Energy bounds for the spin-½ Heisenberg–XX chain with bonds from the substitution A → AB, B → ABBB

An infinite chain has spins Sₙ of length ½ (ħ = 1). A bond of type A adds 0.5 Sₙ·Sₙ₊₁ to H, and one of type B adds SˣₙSˣₙ₊₁ + SʸₙSʸₙ₊₁. The letters are those of the infinite word that A → AB, B → ABBB generates. Bound the ground-state energy per site, e.

Bounds are rounded outwards (lower ones down, upper ones up). Gaps come from the printed bounds.

The word begins ABABBBABABBBABBBABBBABAB. The letter counts transform by [[1, 1], [1, 3]], with leading eigenvalue 2 + √2, so A and B have frequencies (2 − √2)/2 and √2/2. Counting longer words in the substituted ones gives theirs likewise. Share each term equally among the windows of three spins that hold it. H is the sum of the windows' operators, so e is at least the mean of their lowest levels.

bonds | frequency | operator | lowest level
AB | (2 − √2)/2 | 0.25 S₁·S₂ + 0.5 (Sˣ₂Sˣ₃ + Sʸ₂Sʸ₃) | −0.3004
BA | (2 − √2)/2 | 0.5 (Sˣ₁Sˣ₂ + Sʸ₁Sʸ₂) + 0.25 S₂·S₃ | −0.3004
BB | −1 + √2 | 0.5 (Sˣ₁Sˣ₂ + Sʸ₁Sʸ₂) + 0.5 (Sˣ₂Sˣ₃ + Sʸ₂Sʸ₃) | −√2/4 ≈ −0.3536

So e ≥ −0.3225.

On five spins equal shares give −0.3116. Shares may depend on the word, if they still add up along the chain. These optimized and rounded ones do better:

bonds | frequency | operator | lowest level
ABAB | (3 − 2√2)/2 | 0.1 S₁·S₂ + 0.4 (Sˣ₂Sˣ₃ + Sʸ₂Sʸ₃) + 0.15 S₃·S₄ + 0.1 (Sˣ₄Sˣ₅ + Sʸ₄Sʸ₅) | −0.2841
ABBB | (−1 + √2)/2 | 0.1 S₁·S₂ + 0.45 (Sˣ₂Sˣ₃ + Sʸ₂Sʸ₃) + 0.4 (Sˣ₃Sˣ₄ + Sʸ₃Sʸ₄) + 0.2 (Sˣ₄Sˣ₅ + Sʸ₄Sʸ₅) | −0.3977
BABA | (3 − 2√2)/2 | 0.1 (Sˣ₁Sˣ₂ + Sʸ₁Sʸ₂) + 0.15 S₂·S₃ + 0.4 (Sˣ₃Sˣ₄ + Sʸ₃Sʸ₄) + 0.1 S₄·S₅ | −0.2841
BABB | (−1 + √2)/2 | 0.1 (Sˣ₁Sˣ₂ + Sʸ₁Sʸ₂) + 0.15 S₂·S₃ + 0.25 (Sˣ₃Sˣ₄ + Sʸ₃Sʸ₄) + 0.1 (Sˣ₄Sˣ₅ + Sʸ₄Sʸ₅) | −0.2183
BBAB | (−1 + √2)/2 | 0.1 (Sˣ₁Sˣ₂ + Sʸ₁Sʸ₂) + 0.25 (Sˣ₂Sˣ₃ + Sʸ₂Sʸ₃) + 0.15 S₃·S₄ + 0.1 (Sˣ₄Sˣ₅ + Sʸ₄Sʸ₅) | −0.2183
BBBA | (−1 + √2)/2 | 0.2 (Sˣ₁Sˣ₂ + Sʸ₁Sʸ₂) + 0.4 (Sˣ₂Sˣ₃ + Sʸ₂Sʸ₃) + 0.45 (Sˣ₃Sˣ₄ + Sʸ₃Sʸ₄) + 0.1 S₄·S₅ | −0.3977

So e ≥ −0.3039.

From above, cut the chain into blocks in symmetrized ground states, so that cut bonds average to zero. For example, open blocks have ground energies −0.375 for A, −0.500 for B, −0.873 for ABA, −0.995 for ABB, −1.046 for BAB and −1.118 for BBB. Optimized cuts give e ≤ −0.249 for blocks of up to 2 spins, −0.274 for 4, −0.278 for 6, −0.282 for 8, −0.285 for 10, −0.285 for 12 and −0.2869 for 14. With up to six, the main blocks are BBBAB (51% of the spins) and BBB (48%). After 5 substitutions A and B become blocks of 232 and 560 spins that tile the chain with the frequencies of A and B. On them, matrix-product states of bond dimension 16 have energies of at most −67.33 and −162.97, so the mean energy over the mean length gives e ≤ −0.2909.

In the optimized lower bounds below, each window may pass to the next any operator on their common spins, which can beat the shares printed above. A gap is the distance to −0.2909, as a fraction of |e| ≈ 0.2909.

spins | words | equal shares | gap | optimized | gap | time
3 | 3 | −0.3225 | 11% | −0.3225 | 11% | 0.07 s
4 | 5 | −0.342 | 18% | −0.322 | 11% | 0.2 s
5 | 6 | −0.3116 | 7.1% | −0.303 | 4.2% | 0.3 s
6 | 7 | −0.320 | 10% | −0.303 | 4.2% | 0.7 s
7 | 8 | −0.307 | 5.5% | −0.2970 | 2.1% | 7 s

Hence −0.2970 ≤ e ≤ −0.2909. The lower bound comes from the optimized windows of seven spins in this table, by a separate certificate that is not printed.